Is there a gap in a qutrit chain with the moves 01 ↔ 10 and 02 ↔ 20?

Each site of an infinite chain has the states |0⟩, |1⟩, |2⟩, and H = Σhᵢ, where hᵢ acts on 2 consecutive sites as 2P₁ + P₂ + 2P₃, with orthogonal projectors on
P₁: |01⟩ + |10⟩
P₂: 3|02⟩ − 2|20⟩
P₃: |11⟩
Bound Δ, the infimum of the positive spectrum over all finite defects and domain walls between zero-energy states.

All bounds are rounded outwards (lower ones down, upper ones up).

The moves conserve the counts N(1) and N(2). Up to period 3, the repeating patterns on which no term acts are 0, 2, 12 and 122.

On 3 sites, h₁+h₂ splits the strings on which it acts into connected classes:
001 010 100: [[1,1,0], [1,2,1], [0,1,1]], eigenvalues 0, 1, 3
002 020 200 (and 1 more with this spectrum): [[9,−6,0], [−6,13,−6], [0,−6,4]]/13, eigenvalues 0, 7/13, 19/13
011 101 110: [[3,1,0], [1,2,1], [0,1,3]], eigenvalues 1, 3, 4
012 102 120: [[13,13,0], [13,22,−6], [0,−6,4]]/13, characteristic polynomial x(13x² − 39x + 17), eigenvalues 0, (39 − 7√13)/26, (39 + 7√13)/26
021 201 210: [[9,−6,0], [−6,17,13], [0,13,13]]/13, characteristic polynomial x(13x² − 39x + 22), eigenvalues 0, (39 − √377)/26, (39 + √377)/26
111: 4
112 (and 1 more with this spectrum): 2

Lower bounds. Let εₘ be the least nonzero level of m consecutive terms with open ends. Terms more than 1 apart commute, so their products are ≥ 0, and ‖h‖ ≤ 2. Squaring the block and adding its translates, as Knabe did, then gives Δ ≥ (mεₘ − 2)/(m − 1), which no length below makes positive. A semidefinite program also looks for a γ for which H² − γH splits into positive m-term pieces and positive distant products, so Δ ≥ γ.
m | largest matrix | εₘ ≥ | in the class of | unknowns in the program | γ | seconds
2 | 3 | 0.5292 | 012 | 3 | none | 0.02
3 | 6 | 0.2930 | 0122 | 24 | none | 0.03
4 | 10 | 0.2039 | 00122 | 146 | none | 0.07
5 | 20 | 0.1511 | 000012 | – | not run | 0.07
6 | 35 | 0.1191 | 0000012 | – | not run | 0.2
7 | 70 | 0.0990 | 00000012 | – | not run | 0.5

Upper bounds. H maps a finite defect in such patterns only to other shapes and positions of it, and any positive level among these is at least Δ (z is the Bloch phase per step, tried at ±1). A search of hundreds of defects for low levels gave these examples:
- …000 2 000… only hops, in steps of 1. On it 13H = 13 − 6z − 6z⁻¹. At z = 1 this is 1/13.
- …1212 0 1212… and …2121 0 2121… form a closed class, which travels in steps of 2. On it 13H = [[17,−6+13z⁻¹], [−6+13z,22]]. At z = −1 the lowest level is (39 − √1469)/26 ≤ 0.02587.
- …000 1 000… only hops, in steps of 1. On it H = 2 + z + z⁻¹. Its rank is 0 at z = −1 but 1 at z = 1. So a band rises continuously from zero, as about 1.0 times the squared change in wave number.

Hence Δ = 0, and no block of any length could give a positive bound.